Three quarks of masses 3/2, 5 and 5 with linear forces alone

In the 3D continuum (ħ = 1), with no exchange symmetry imposed, H = p₁²/3 + p₂²/10 + p₃²/10 + Σ rᵢⱼ. Bound the lowest energy E at zero total momentum.

Final and intermediate bounds are rounded outwards (lower ones down, upper ones up), with their coefficients rounded in the safe direction. Gaps come from the printed numbers.

1. Sharing the kinetic energy. Each of these momenta is conjugate to its pair's separation, and is squared using p₁ + p₂ + p₃ = 0:
k₁₂ = 2p₁/3 − p₂/3, k₁₂² = 2p₁²/3 + p₂²/3 − 2p₃²/9
k₁₃ = 2p₁/3 − p₃/3, k₁₃² = 2p₁²/3 − 2p₂²/9 + p₃²/3
k₂₃ = p₂/2 − p₃/2, k₂₃² = −p₁²/4 + p₂²/2 + p₃²/2
The kinetic energy is at least 0.276k₁₂² + 0.276k₁₃² + 52k₂₃²/375, term by term:
p₁²: (2/3)·0.276 + (2/3)·0.276 − (1/4)(52/375) = 1/3
p₂²: (1/3)·0.276 − (2/9)·0.276 + (1/2)(52/375) = 0.1
p₃²: −(2/9)·0.276 + (1/3)·0.276 + (1/2)(52/375) = 0.1

2. The pairs. H is at least the sum of three pair Hamiltonians, each its ak² plus its potential. If φu > 0 and Q = r(h − ε)(φu)/φ ≥ 0, then h ≥ ε, by Barta's inequality. The polynomial u is the series solution of Q = 0, cut off and rounded down.
As 0.276 ≥ 1/3.63, pairs 12 and 13 are each at least h/3.63, with h = −∇² + 3.63r.
ε = 5.37, φ = exp(−3r): Q = −ru″ − (2 − 6r)u′ + (6 − 14.37r + 3.63r²)u.
Then u = 1 + 3r + 3.60r² + 2.11r³ gives Q ≥ 0.03r + 9.798r³ − 17.26r⁴ + 7.659r⁵ ≥ 0, as 17.26² ≤ 4·9.798·7.659.
As 52/375 ≥ 1/7.22, pair 23 is at least h/7.22, with h = −∇² + 7.22r.
ε = 8.49, φ = exp(−3.7r): Q = −ru″ − (2 − 7.4r)u′ + (7.4 − 22.18r + 7.22r²)u.
Then u = 1 + 3.7r + 5.43r² + 3.80r³ gives Q ≥ 0.1r² + 18.75r³ − 45.08r⁴ + 27.43r⁵ ≥ 0, as 45.08² ≤ 4·18.75·27.43.
So E ≥ 5.37/3.63 + 5.37/3.63 + 8.49/7.22 ≥ 4.134.

3. A Gaussian. Take ψ = exp(−(r₁₂² + r₁₃² + 2r₂₃²)/2), and read its coefficients as conductances, with Laplacian
L = [2, −1, −1; −1, 3, −2; −1, −2, 3].
With node 3 grounded, its inverse is [3, 1; 1, 2]/5.
The resistances Rᵢⱼ are 3 (12), 3 (13) and 2 (23), over 5. Each component of rᵢⱼ has the variance Rᵢⱼ/2, so ⟨r⟩ = 2√(R/π) and ⟨1/r⟩ = 2/√(πR), while ⟨pᵢ²⟩ = 3Lᵢᵢ/2. The kinetic energy is (3/4)(2/(3/2) + 3/5 + 3/5) = 1.9, and Σ⟨r⟩ = 2(√3 + √3 + √2)/√(5π) ≤ 2.4618.

4. The upper bound. Stretching that state by t gives ⟨H⟩ ≤ 1.9/t² + 2.4618t. At t = 1.16, E ≤ 4.268.

Result: 4.134 ≤ E ≤ 4.268. The gap is 9.5% of the trial state's kinetic energy, 1.9/1.16² ≈ 1.41. Exact pair levels, which guided each ε, would give 4.252, and a basis of Gaussians gives 4.258 (both uncertified).

Second case. With no exchange symmetry imposed, H = p₁²/3 + p₂²/10 + p₃²/10 + Σ (rᵢⱼ − 1/(4rᵢⱼ)).

1. Sharing the kinetic energy.
k₁₂ = 0.7p₁ − 0.3p₂, k₁₂² = 0.7p₁² + 0.3p₂² − 0.21p₃²
k₁₃ = 0.7p₁ − 0.3p₃, k₁₃² = 0.7p₁² − 0.21p₂² + 0.3p₃²
k₂₃ = p₂/2 − p₃/2, k₂₃² = −p₁²/4 + p₂²/2 + p₃²/2
The kinetic energy is at least 0.265k₁₂² + 0.265k₁₃² + 0.152k₂₃², term by term:
p₁²: 0.7·0.265 + 0.7·0.265 − (1/4)·0.152 ≤ 1/3
p₂²: 0.3·0.265 − 0.21·0.265 + (1/2)·0.152 ≤ 0.1
p₃²: −0.21·0.265 + 0.3·0.265 + (1/2)·0.152 ≤ 0.1

2. The pairs.
As 0.265 ≥ 1/3.78, pairs 12 and 13 are each at least h/3.78, with h = −∇² − 0.945/r + 3.78r.
ε = 4.23, φ = exp(−3.2r): Q = −ru″ − (2 − 6.4r)u′ + (5.455 − 14.47r + 3.78r²)u.
Then u = 1 + 2.727r + 2.976r² + 1.553r³ gives Q ≥ 0.001 + 0.002585r + 0.01119r² + 5.5345r³ − 11.223r⁴ + 5.8703r⁵ ≥ 0, as 11.223² ≤ 4·5.5345·5.8703.
As 0.152 ≥ 1/6.58, pair 23 is at least h/6.58, with h = −∇² − 1.645/r + 6.58r.
ε = 5.18, φ = exp(−4r): Q = −ru″ − (2 − 8r)u′ + (6.355 − 21.18r + 6.58r²)u.
Then u = 1 + 3.17r + 4.05r² + 2.49r³ gives Q ≥ 0.015 + 0.02535r + 0.09715r² + 10.66r³ − 26.09r⁴ + 16.38r⁵ ≥ 0, as 26.09² ≤ 4·10.66·16.38.
So E ≥ 4.23/3.78 + 4.23/3.78 + 5.18/6.58 = 2986/987 ≥ 3.025.

3. A Gaussian. Take ψ = exp(−(2r₁₂² + 2r₁₃² + 5r₂₃²)/2), and read its coefficients as conductances, with Laplacian
L = [4, −2, −2; −2, 7, −5; −2, −5, 7].
With node 3 grounded, its inverse is [7, 2; 2, 4]/24.
The resistances Rᵢⱼ are 7 (12), 7 (13) and 4 (23), over 24. The kinetic energy is (3/4)(4/(3/2) + 7/5 + 7/5) = 4.1, Σ⟨1/r⟩ = 2√(24/π)·(1/√7 + 1/√7 + 1/√4) ≥ 6.9426, and Σ⟨r⟩ = 2(√7 + √7 + √4)/√(24π) ≤ 1.6795.

4. The upper bound. Stretching that state by t gives ⟨H⟩ ≤ 4.1/t² + 1.6795t − 1.7356/t. At t = 1.5, E ≤ 3.185.

Result: 3.025 ≤ E ≤ 3.185. The gap is 8.8% of the trial state's kinetic energy, 4.1/1.5² ≈ 1.82. Exact pair levels would give 3.118, and a basis of Gaussians gives 3.139 (both uncertified).